The saturation field of a Heisenberg magnet on a graph of five sites and eight bonds

Site i has spin sᵢ and spin vector Sᵢ (ħ = 1). When −BΣᵢ Sᵢᶻ is added, the fully polarized state is a ground state exactly when B ≥ B*. Enclose B* for
  (a) H = S₁·S₂ + S₁·S₃ + S₂·S₃ + S₂·S₄ + S₂·S₅ + S₃·S₄ + S₃·S₅ + S₄·S₅, with all spins 1/2
  (b) H = S₁·S₂ + S₁·S₃ + 4S₂·S₃ + 4S₂·S₄ + 4S₂·S₅ + 4S₃·S₄ + 4S₃·S₅ + 4S₄·S₅, with all spins 1/2
  (c) H = 2S₁·S₂ + 2S₁·S₃ + 2S₂·S₃ + 2S₂·S₄ + 2S₂·S₅ + 2S₃·S₄ + 2S₃·S₅ + S₄·S₅, with all spins 1/2
  (d) H = 2S₁·S₂ + 2S₁·S₃ + S₂·S₃ + 2S₂·S₄ + 2S₂·S₅ + 2S₃·S₄ + 2S₃·S₅ + 2S₄·S₅, with all spins 3/2

(a) Put nᵢ = sᵢ − Sᵢᶻ ≥ 0 and let J be the couplings. Counted from the polarized state, the energy is Σ Jnᵢnⱼ + Σ (B − Σⱼ Jsⱼ)nᵢ plus the transverse exchange. With |A|² = A†A, that exchange is the cross part of W/2, where
  W = (1/3)|3S₁⁺ + S₂⁺ + S₃⁺|² + (1/6)|2S₂⁺ + 2S₃⁺ + 3S₄⁺ + 3S₅⁺|² + (1/2)|S₄⁺ − S₅⁺|².
The rest of W is Σ κᵢSᵢ⁻Sᵢ⁺, and Sᵢ⁻Sᵢ⁺ = nᵢ(2sᵢ + 1 − nᵢ) ≤ 2sᵢnᵢ. Both W and Σ Jnᵢnⱼ are nonnegative and can be dropped. So no number of flips lowers the energy once B ≥ Σⱼ Jsⱼ + κᵢsᵢ at every site:
site | Σⱼ Jsⱼ | κᵢ | field
1 | 1 | 3 | 5/2
2 | 2 | 1/3 + 2/3 = 1 | 5/2
3 | 2 | 1/3 + 2/3 = 1 | 5/2
4 | 3/2 | 3/2 + 1/2 = 2 | 5/2
5 | 3/2 | 3/2 + 1/2 = 2 | 5/2
So B* ≤ 5/2.

One magnon, made by Σ uᵢSᵢ⁻, lowers the energy if B < Σ Jsᵢsⱼ(uᵢ − uⱼ)²/Σ sᵢuᵢ². With u = (−1, −1, 4, −1, −1),
  B* ≥ [5²]/[2·1² + (1/2)·4²] = 5/2 = 2.5. The bounds meet, so B* = 5/2 = 2.5.

(b) Now
  W = (1/15)|15S₁⁺ + S₂⁺ + S₃⁺|² + (1/5)|4S₂⁺ + 4S₃⁺ + 5S₄⁺ + 4S₅⁺|² + (1/45)|4S₂⁺ + 4S₃⁺ + 9S₅⁺|² + (17/45)|S₂⁺ + S₃⁺|².
It is enough that B reach these fields:
site | Σⱼ Jsⱼ | κᵢ | field
1 | 1 | 15 | 17/2
2 | 13/2 | 1/15 + 16/5 + 16/45 + 17/45 = 4 | 17/2
3 | 13/2 | 1/15 + 16/5 + 16/45 + 17/45 = 4 | 17/2
4 | 6 | 5 | 17/2
5 | 6 | 16/5 + 9/5 = 5 | 17/2
So B* ≤ 17/2.

With u = (0, 1, −1, 0, 0),
  B* ≥ [(9/2)·1² + 2²]/[1²] = 17/2 = 8.5. The bounds meet, so B* = 17/2 = 8.5.

(c) Now
  W = (2/3)|3S₁⁺ + S₂⁺ + S₃⁺|² + (1/3)|2S₂⁺ + 2S₃⁺ + 3S₄⁺ + 3S₅⁺|² + 2|S₄⁺ − S₅⁺|².
It is enough that B reach these fields:
site | Σⱼ Jsⱼ | κᵢ | field
1 | 2 | 6 | 5
2 | 4 | 2/3 + 4/3 = 2 | 5
3 | 4 | 2/3 + 4/3 = 2 | 5
4 | 5/2 | 3 + 2 = 5 | 5
5 | 5/2 | 3 + 2 = 5 | 5
So B* ≤ 5.

With u = (−1, 1, 2, −1, −1),
  B* ≥ [(3/2)·2² + (3/2)·3² + (1/2)·1²]/[2·1² + (1/2)·2²] = 5. The bounds meet, so B* = 5.

(d) Now
  W = (2/3)|3S₁⁺ + S₂⁺ + S₃⁺|² + |S₂⁺ + S₃⁺ + 2S₄⁺ + S₅⁺|² + (1/3)|S₂⁺ + S₃⁺ + 3S₅⁺|² + |S₂⁺ − S₃⁺|².
It is enough that B reach these fields:
site | Σⱼ Jsⱼ | κᵢ | field
1 | 6 | 6 | 15
2 | 21/2 | 2/3 + 1 + 1/3 + 1 = 3 | 15
3 | 21/2 | 2/3 + 1 + 1/3 + 1 = 3 | 15
4 | 9 | 4 | 15
5 | 9 | 1 + 3 = 4 | 15
So B* ≤ 15.

With u = (−2, 3, 3, −2, −2),
  B* ≥ [27·5²]/[(9/2)·2² + 3·3²] = 15. The bounds meet, so B* = 15.